Building a superpotential for a Coulomb potential with core polarization, one function at a time

In the continuum in three dimensions, H = −½∇² + V(r) in atomic units, with V(r) = −1/r − 3/(r² + 1)². Bound the lowest level E with ℓ = 0 and with ℓ = 1 by factorizing H. Errors are relative to the binding energy.

Bounds are rounded outwards (lower ones down, upper ones up). Errors come from the printed numbers, unless stated otherwise.

For ℓ = 0 and any φ(r), let A = d/dr − 1/r + φ. On reduced radial functions H = ½A†A + L, where L = V + ½(φ′ + 2φ/r − φ²), so E ≥ inf L (Barta), as A†A ≥ 0. If the solution of Au = 0 has a finite norm and energy, it gives the upper bound ⟨L⟩. Maximizing inf L is a convex problem. Of 27 candidate terms, each step adds the one that does best and can be rounded and proved in interval arithmetic, with near ties going to the shorter formula. A few of the others, picked by rank, are compared with it, using unrounded and uncertified optima. The tables give each step's bounds, L at a few radii, and the time to round and prove the lower bound. Errors are measured from the middle of the node count's interval.

1. Alone, a constant leaves an error of 27%. Using 1/(2 + r) instead would make it 1.9 times as large, and using e^(−0.5r) instead would make it 2.1 times as large. With φ = 1.9, L = 0.9/r − 1.805 − 3/(1 + r²)² ≥ −1.94, tightest at r ≈ 0.55. Here u = r exp(−1.9r).
2. Adding r/(1 + r²) removes 76% of the error. That gain would be 94% as large with r e^(−0.25r²), 64% with e^(−2r) and under 1% with 1/r. With φ = 1 + 1.6r/(1 + r²), L = −0.5 + 2.4/(1 + r²) − 1.6r/(1 + r²) − 3/(1 + r²)² − 2.88r²/(1 + r²)² ≥ −1.629, tightest at r ≈ 0.67. Here u = r (1 + r²)^(−0.8) exp(−r).
3. Adding r/(4 + r²) removes 85% of the error. That gain would be 99% as large with r/√(1 + r²), 86% with e^(−r) and 15% with 1/√r. With φ = 1 + 1.04r/(1 + r²) + 1.86r/(4 + r²), L = −0.5 + 1.56/(1 + r²) − 1.04r/(1 + r²) + 2.79/(4 + r²) − 1.86r/(4 + r²) − 3/(1 + r²)² − 1.5808r²/(1 + r²)² − 1.9344r²/((1 + r²)(4 + r²)) − 3.5898r²/(4 + r²)² ≥ −1.545, tightest at r ≈ 0.53.
4. Adding r e^(−r) removes 86% of the error. That gain would be 71% as large with r/√(0.04 + r²). With φ = 1.003 + 1.61r/(1 + r²) + 1.84r/(4 + r²) − 0.7873r e^(−r), φ′ = −1.61(1 + r)(r − 1)/(1 + r²)² − 1.84(2 + r)(r − 2)/(4 + r²)² + 0.7873(r − 1)e^(−r) and L ≥ −1.5326, tightest at r ≈ 0.24 and 1.1.
5. Adding r e^(−0.25r²) removes 81% of the error. That gain would be 90% as large with r/√(1 + r²). With φ = 1.003 + 1.626r/(1 + r²) + 2.25r/(4 + r²) − 0.804r e^(−r) − 0.1037r e^(−0.25r²), φ′ = −1.626(1 + r)(r − 1)/(1 + r²)² − 2.25(2 + r)(r − 2)/(4 + r²)² + 0.804(r − 1)e^(−r) + 0.05185(r² − 2)e^(−0.25r²) and L ≥ −1.53102, tightest at r ≈ 0.18, 0.65 and 1.5.

A validated node count gives −1.53064318 < E < −1.53064316.
step | lower | error | upper | error | L(0.1) | L(0.39) | L(0.74) | L(1.3) | L(2) | time
1 | −1.94 | 27% | −1.491 | 2.6% | 4.25 | −1.76 | −1.84 | −1.53 | −1.48 | 6 ms
2 | −1.629 | 6.4% | −1.5238 | 0.45% | −1.251 | −1.549 | −1.625 | −1.468 | −1.241 | 10 ms
3 | −1.545 | 0.94% | −1.53051 | 0.0087% | −1.372 | −1.535 | −1.538 | −1.542 | −1.511 | 30 ms
4 | −1.5326 | 0.13% | −1.530593 | 0.0033% | −1.5278 | −1.5324 | −1.5321 | −1.5319 | −1.5098 | 80 ms
5 | −1.53102 | 0.025% | −1.5306409 | 0.00015% | −1.52788 | −1.53052 | −1.53096 | −1.53091 | −1.53010 | 0.1 s

Refitting without one term multiplies the final unrounded error by ∞ (a constant), 99 (r/(1 + r²)), 27 (r/(4 + r²)), 34 (r e^(−r)) and 5.1 (r e^(−0.25r²)). At step 5 the dual optimum (uncertified), the lowest-energy distribution that these terms can't rule out, puts probabilities 0.102, 0.653 and 0.245 at r ≈ 0.177, 0.647 and 1.58. Its ⟨r⟩ ≈ 0.828 and ⟨V⟩ ≈ −3.06 compare with the true 0.823 and −3.06.

For ℓ = 1, L = V + ½(φ′ + 4φ/r − φ²).

1. Alone, 1/(5 + r) leaves an error of 12%. Using e^(−0.2r) instead would make it 1.5 times as large, and using 1/√r instead would make it 3.9 times as large. With φ = 6.9/(5 + r), L = −1/r + 13.8/(r(5 + r)) − 27.255/(5 + r)² − 3/(1 + r²)² ≥ −0.217, tightest at r ≈ 3.4. Here u = r² (5 + r)^(−6.9).
2. Adding r e^(−0.5r) removes 26% of the error. That gain would be 81% as large with r/(1 + r²). With φ = 8/(5 + r) − 0.21r e^(−0.5r), L = −1/r + 16/(r(5 + r)) − 0.525e^(−0.5r) + 0.0525r e^(−0.5r) − 36/(5 + r)² + 1.68r e^(−0.5r)/(5 + r) − 0.02205r²e^(−r) − 3/(1 + r²)² ≥ −0.211, tightest at r ≈ 1.1 and 3.2. Here u = r² (5 + r)⁻⁸ exp(−0.84e^(−0.5r) − 0.42r e^(−0.5r)).
3. Adding r/(4 + r²) removes 30% of the error. That gain would be 22% as large with 1/(1 + r). With φ = 7.7/(5 + r) − 0.7r e^(−0.5r) + 1.6r/(4 + r²), L = −1/r + 15.4/(r(5 + r)) − 1.75e^(−0.5r) + 0.175r e^(−0.5r) + 4/(4 + r²) − 33.495/(5 + r)² + 5.39r e^(−0.5r)/(5 + r) − 12.32r/((5 + r)(4 + r²)) − 0.245r²e^(−r) + 1.12r²e^(−0.5r)/(4 + r²) − 3/(1 + r²)² − 2.88r²/(4 + r²)² ≥ −0.206, tightest at r ≈ 0.99, 2.9 and 6.2.

A validated node count gives −0.19407 < E < −0.19406.
step | lower | error | upper | error | L(0.6) | L(1.5) | L(2.8) | L(4.7) | L(9) | time
1 | −0.217 | 12% | −0.1917 | 1.2% | −0.051 | −0.180 | −0.212 | −0.205 | −0.141 | 10 ms
2 | −0.211 | 8.7% | −0.1911 | 1.5% | 0.089 | −0.200 | −0.210 | −0.203 | −0.157 | 20 ms
3 | −0.206 | 6.2% | −0.1920 | 1.1% | 0.016 | −0.192 | −0.205 | −0.204 | −0.193 | 40 ms

At step 3 the dual optimum (uncertified), the lowest-energy distribution that these terms can't rule out, puts probabilities 0.210, 0.596 and 0.194 at r ≈ 0.990, 2.93 and 6.14. Its ⟨r⟩ ≈ 3.15 and ⟨V⟩ ≈ −0.628 compare with the true 3.07 and −0.575.

These factorizations alone put the excitation energy between 1.324 and 1.340.